Temple and Schur bounds for Cr₄ as a centred triangle

All 4 sites are Cr³⁺ (s = 3/2). H = Σ J Sᵢ·Sⱼ over 6 bonds (model values, cm⁻¹):
J = 22 on 1–2
J = 20 on 1–3, 1–4
J = 6 on 2–3, 2–4, 3–4
Bound E(S), the lowest energy of total spin S, and find the ground state's spin.

Bounds are rounded outwards (lower ones down, upper ones up), and the terms of Schur's sum are rounded up. Errors and differences come from the printed numbers.

With S(…) summing spins, H is H₀ = 6 S₂·S₄ + 6 S(2,4)·S₃ + 20 S₁·S(2,3,4) plus V = 2 S₁·S₂. If S(2,4) and S(2,3,4) have spins a and b, H₀ has Kambe's levels ε = −7 b(b+1) + 10 S(S+1) − 71.25. Also 2 S₁·S₂ ≥ −2×(3/2)×(3/2 + 1) = −7.5.

By Weyl, a sector's nth level is at least its nth ε − 7.5; ρ is this bound for n = 2. Its first Kambe state has ⟨H⟩ = η ≥ E, where each bond of V adds J × projection factors × the dot product of the groups it joins. V's squared elements w to other states follow from 6j symbols, and only nonzero ones are listed. Temple gives E ≥ η − Σw/(ρ − η) if η < ρ. The Schur complement gives E ≥ L if L < ρ and Σ w/(ε − 7.5 − L) ≤ η − L.

S = 3, 10 multiplets: (a, b) = (3, 9/2) at ε = −124.5, (2, 7/2) at −61.5, (3, 7/2) at −61.5, (1, 5/2) at −12.5, …
  η = −124.5 + 2×(1/3)×(−33/4) = −130, and ρ = −69.
  To (2, 7/2) at −61.5: w = 2²×15/16 = 3.75
  To (3, 7/2) at −61.5: w = 2²×5/16 = 1.25
  Temple: E ≥ −130 − 5/61 ≥ −130.0820.
  Schur: L = −130.0819 works, as 3.75/61.0819 + 1.25/61.0819 ≤ 0.0614 + 0.02047 = 0.08187 ≤ 0.0819.

S = 2, 11 multiplets: (a, b) = (2, 7/2) at ε = −121.5, (3, 7/2) at −121.5, (1, 5/2) at −72.5, (2, 5/2) at −72.5, …
  η = −121.5 + 2×(2/7)×(−27/4) = −1755/14, between −125.35715 and −125.35714. The lowest ε is degenerate, so Weyl's E ≥ −129 stands.

Diagonalization certifies −130.074995 ≤ E(3) ≤ −130.074994. Errors from that upper end, relative to η − E ≈ −130 + 130.074994 = 0.074994, with Schur and Ritz keeping the lowest Kambe states exactly:
  Weyl: ≥ −132 (2567%)
  Temple: ≥ −130.0820 (9.3%)
  1 state: ≥ −130.0819 (9.2%), ≤ −130 (100%)
  3 states: ≥ −130.075003 (0.012%), ≤ −130.07486 (0.18%)
Second-order perturbation theory, −130 − 3.75/63 − 1.25/63 ≈ −130.0794, is too low by 5.9% of η − E.

For other spins Weyl gives E(1) ≥ −120 from (1, 5/2), E(0) ≥ −105 from (0, 3/2), E(4) ≥ −52 from (3, 9/2), and no less for the rest. So S = 3 is lowest, by between −129 + 130.074994 = 1.074994 and −125.35714 + 130.074995 = 4.717855 cm⁻¹.